The Neumann gap of a polyomino of 17 squares

· A · · · ·
B C · · D ·
· E F G H I
J K L · M N
O P Q · · ·

With ∂ψ/∂n = 0 on the boundary of these 17 unit squares, the continuum −∇² has λ₁ = 0. Bound λ₂. Where does the comparison with a graph lose?

Bounds are rounded outwards (lower ones down, upper ones up). Widths come from the printed bounds.

Let m be the mean of ψ on a square. Over adjacent pairs, Σ(m − m′)² ≤ ∫|∇ψ|², and the variance within the squares is at most ∫|∇ψ|²/π². Adding the variances between and within them gives 1/λ₂ ≤ 1/a + 1/π², where a is the gap of the squares' graph Laplacian.

Dropping EK, MN, OP and PQ leaves a tree. Join every pair of squares by its path. By Cauchy–Schwarz, 17/a is at most the largest total length of the paths through one link.

link | smaller side | sizes | each side's summed distances to it | total length
FG | DGHIMN | 6, 11 | 10, 24 | 6×11 + 11×10 + 6×24 = 320
FL | JKLOPQ | 6, 11 | 9, 25 | 6×11 + 11×9 + 6×25 = 315
GH | DHIMN | 5, 12 | 5, 35 | 5×12 + 12×5 + 5×35 = 295
KL | JKOP | 4, 13 | 4, 37 | 4×13 + 13×4 + 4×37 = 252
EF | ABCE | 4, 13 | 5, 31 | 4×13 + 13×5 + 4×31 = 241
CE | ABC | 3, 14 | 2, 44 | 3×14 + 14×2 + 3×44 = 202
JK | JO | 2, 15 | 1, 51 | 2×15 + 15×1 + 2×51 = 147
HI | IN | 2, 15 | 1, 49 | 2×15 + 15×1 + 2×49 = 143
JO | O | 1, 16 | 0, 66 | 16 + 66 = 82
IN | N | 1, 16 | 0, 64 | 16 + 64 = 80
AC | A | 1, 16 | 0, 59 | 16 + 59 = 75
BC | B | 1, 16 | 0, 59 | 16 + 59 = 75
KP | P | 1, 16 | 0, 53 | 16 + 53 = 69
DH | D | 1, 16 | 0, 51 | 16 + 51 = 67
HM | M | 1, 16 | 0, 51 | 16 + 51 = 67
LQ | Q | 1, 16 | 0, 44 | 16 + 44 = 60

So a ≥ 17/320 and λ₂ ≥ 0.0528. The full Laplacian has the diagonal (1, 1, 3, 1, 3, 3, 2, 4, 2, 2, 4, 3, 2, 2, 2, 3, 2). With 0.0975 taken off it, the pivots are 0.903, 0.903, 0.686, 0.903, 1.45, 2.21, 1.45, 2.10, 1.43, 1.90, 2.37, 1.36, 1.20, −0.371, 1.25, 1.18, 0.0020. Only N's is negative, so a > 0.0975 and λ₂ ≥ 0.0965. From above, try a bilinear ψ with these corner values:

  · −13 −13   ·   ·   ·   ·
−12 −12 −12   ·  18  17   ·
−12 −11  −8   3  14  19  21
−11 −10  −7   0  15  20  21
−11 −10  −8  −8  19  20  21
−11 −10  −9  −9   ·   ·   ·

Summed from A to Q, ∫|∇ψ|² = (6 + 4 + 60 + 66 + 60 + 508 + 1036 + 156 + 16 + 6 + 40 + 244 + 94 + 6 + 6 + 16 + 6)/6 = 1165/3, ∫ψ² = (5628 + 4972 + 4188 + 10428 + 2946 + 574 + 2818 + 10482 + 14770 + 3972 + 2776 + 1300 + 12364 + 15132 + 3972 + 3088 + 2604)/36 = 51007/18 and ∫ψ = 1. Without its mean, ψ gives λ₂ ≤ 0.138. On triangles of diameter h, Crouzeix–Raviart elements with Liu's correction, and conforming linear ones, give these lower and upper bounds:

h | edges | lower | upper | width/upper | time
1 | 116 | 0.106 | 0.139 | 24% | 9 ms
1/2 | 436 | 0.115 | 0.128 | 10% | 20 ms
1/4 | 1688 | 0.1186 | 0.1238 | 4.2% | 40 ms
1/8 | 6640 | 0.1201 | 0.1222 | 1.7% | 0.3 s (also bounding λ₃ to λ₆)

Test each step on an accurate normalized trial state, of energy 0.1211 (uncertified). Its Σ(m − m′)² is 0.0987, which is 82% of that energy. Its means carry 99.1% of the norm, and their Rayleigh quotient on the graph is 0.0996, against a ≈ 0.0976. The largest jumps in m are 0.20 at FG, 0.17 at GH, 0.10 at EF and 0.064 at FL.